Certified bond orders and spin correlations of [12]annulene in the Hubbard model

The molecule is C₁₂H₁₂, with the SMILES C1=CC=CC=CC=CC=CC=C1. Its 12 carbons, numbered in that order, have one π orbital each, and the 12 bonds are 1–2–…–12 and 1–12. The Hamiltonian is H = −t Σ hᵢⱼ + U Σ nᵢ↑nᵢ↓, where hᵢⱼ = Σσ (c†ᵢσ cⱼσ + h.c.) hops along a bond. Here t = 1 and U = 1, so energies are in units of t.

Consider the lowest state of this finite lattice model with 12 π electrons and total spin S = Sᶻ = 0, or the equal mixture if there are several. We bound its expectation values of four local operators X, such as h₁₂, n₁↑n₁↓ and S₁·S₂. A bond's order is ⟨hᵢⱼ⟩/2.

Bounds are rounded outwards (lower ones down, upper ones up). Ratios and percentages come from the printed numbers.

The Hückel levels are ±2, ±1.732 (twice), ±1 (twice) and 0 (twice), so 12 free electrons leave an open shell, with two in the two orbitals at 0. A Lanczos vector of spin 0 over 853,776 determinants shows that the lowest singlet has ⟨H⟩ ≤ −12.2491, against −12.0479 for the best determinant found, a correlation energy of 0.2012. So that singlet's ⟨X⟩ lies between the least and greatest values over all moments that obey its ceiling on ⟨H⟩, make ⟨A†B⟩ a positive semidefinite matrix, and have ⟨A†Z⟩ = 0 for Z = Σnᵢ − 12 and the total Sᶻ and S⁺. They are also invariant under spin rotations, particle–hole conjugation and the 24 permutations of the atoms that preserve H. A and B run over 1, cᵢσ, nᵢ, nᵢ↑nᵢ↓, cᵢ↑cᵢ↓ and the spins Sᵢ and the families below, together with adjoints, spin-rotated images and i ↔ j.

level | added | moments | ⟨H⟩ ≥ | room under the ceiling | room/correlation energy | seconds for all X
1 | nᵢ↓cᵢ↑ on the 12 atoms | 34 | −12.6543 | 0.4052 | 201% | 0.7
2 | Sᶻᵢcⱼ↑ + S⁻ᵢcⱼ↓ on the 12 bonds; Sᶻᵢcₖ↑ + S⁻ᵢcₖ↓ on the 12 pairs i, k two bonds apart | 81 | −12.4245 | 0.1754 | 87% | 1.2
3 | c†ⱼ↓cᵢ↑cᵢ↓ on the 12 bonds; c†ᵢσ cⱼσ′ and cᵢσ cⱼσ′ on the 12 bonds; nᵢcⱼ↑ on the 12 bonds; the spin-½ parts of c†cc, one factor per atom, on the 12 connected triples | 368 | −12.3364 | 0.0873 | 43% | 15
4 | stationarity conditions, ⟨[H, A†B]⟩ = 0, true of any eigenstate, for A and B of the form cᵢ↑ or nᵢ↓cᵢ↑ | 368 | −12.3358 | 0.0867 | 43% | 17

Each end of each interval on ⟨X⟩ has its own verified certificate.

X | level 1 | level 2 | level 3 | level 4 | symmetry-averaged trial state
h₁₂ | [1.144, 1.245] | [1.179, 1.244] | [1.1941, 1.2410] | [1.2101, 1.2320] | 1.2242
n₁↑n₁↓ | [0.123, 0.224] | [0.159, 0.224] | [0.1734, 0.2202] | [0.1894, 0.2112] | 0.2035
S₁·S₂ | [−0.57, 0.49] | [−0.276, −0.136] | [−0.242, −0.159] | [−0.228, −0.163] | −0.206
S₁·S₃ | [−0.57, 0.57] | [−0.009, 0.095] | [0.009, 0.072] | [0.010, 0.068] | 0.030

Level 3 proves that the spins on atoms 1 and 3 are ferromagnetically correlated. Stationarity narrows the intervals by 8% for S₁·S₃ up to 53% for n₁↑n₁↓.

A worse trial state raises the ceiling. At level 3 the interval for h₁₂ then grows like this:

ceiling raised by | room | interval | width/√room
0 | 0.0873 | [1.1941, 1.2410] | 0.16
0.09 | 0.1773 | [1.1769, 1.2436] | 0.16
0.3 | 0.3873 | [1.1441, 1.2441] | 0.16
1 | 1.0873 | [1.0543, 1.2441] | 0.18

From the first row to the third, the width goes as the room to the power 0.51, near the ½ expected if the least energy at fixed ⟨X⟩ is quadratic in ⟨X⟩.